A ring of 10 squares around 2/5 of a flux quantum

· A · ·
B C D ·
E ○ F G
H I J ·

A flux f = 2/5 threads the hole ○, and the lettered unit squares are field-free, with Neumann walls. Bound the lowest eigenvalue λ₁ of the continuum magnetic Laplacian.

Bounds, including those on the difference between two levels, are rounded outwards (lower ones down, upper ones up). Gaps and that difference come from the printed bounds.

For an upper bound, let ψ have constant modulus, and let its phase change only across the strips from the hole to the outside: E and I of length 1; AC and FG of length 2. They add like resistors, to Σ1/length = 3, so λ₁ ≤ (4π/5)²/(10×3) ≤ 0.211.

From below, split ψ into its means on the squares and a remainder, which costs at least π². That gives 1/λ₁ ≤ 1/a + 1/π², where a is the lowest level of the squares' graph Laplacian, with the phase 4π/5 on HI. Less 0.0753, that matrix has these Gaussian pivots:

square | neighbours | diagonal | pivot
A | C | 0.9247 | 0.925
B | C E | 1.9247 | 1.925
C | A B D | 2.9247 | 1.324
D | C F | 1.9247 | 1.169
E | B H | 1.9247 | 1.069
F | D G J | 2.9247 | 1.964
G | F | 0.9247 | 0.416
H | E I | 1.9247 | 0.878
I | H J | 1.9247 | 0.786
J | F I | 1.9247 | 0.00031

All 10 are positive, so a > 0.0753 and λ₁ ≥ 0.0747. On Crouzeix–Raviart triangles of diameter h:

h | edges | Liu's bound | linear Ritz | gap/Ritz | time
1 | 70 | 0.086 | 0.119 | 28% | 10 ms
1/2 | 260 | 0.094 | 0.108 | 13% | 20 ms
1/4 | 1000 | 0.0979 | 0.1031 | 5.0% | 40 ms
1/8 | 3920 | 0.0993 | 0.1014 | 2.1% | 0.1 s

Given Liu's bound on a higher level, Lehmann–Goerisch with quartic elements encloses two.

f | graph bound | given | λ₁ | λ₂ | strips' bound
1/12 | 0.00341 | λ₃ ≥ 0.648 | 0.004554 to 0.004555 | 0.4973 to 0.4975 | π²/1080 ≤ 0.00914
1/6 | 0.0135 | λ₃ ≥ 0.718 | 0.01814 to 0.01815 | 0.4236 to 0.4238 | π²/270 ≤ 0.0366
1/4 | 0.0303 | λ₃ ≥ 0.783 | 0.04052 to 0.04053 | 0.3518 to 0.3520 | π²/120 ≤ 0.0823
1/3 | 0.0530 | λ₃ ≥ 0.837 | 0.07110 to 0.07112 | 0.2850 to 0.2851 | 2π²/135 ≤ 0.147
2/5 | 0.0747 | λ₃ ≥ 0.867 | 0.1003 to 0.1004 | 0.2369 to 0.2370 | 8π²/375 ≤ 0.211
5/12 | 0.0804 | λ₃ ≥ 0.873 | 0.1080 to 0.1081 | 0.2260 to 0.2261 | 5π²/216 ≤ 0.229
1/2 | 0.100 | λ₃ ≥ 0.886 | 0.1353 to 0.1354 | 0.1913 to 0.1914 | π²/30 ≤ 0.329

At f = 1/2 they avoid crossing by 0.0559 to 0.0561, and the lower quartic state has these probabilities, in percent and uncertified (rounding makes the sum 99.9%):

   · 16.8    ·    ·
 8.5 13.8 16.6    ·
 2.5    ○ 13.8 16.8
 0.1  2.5  8.5    ·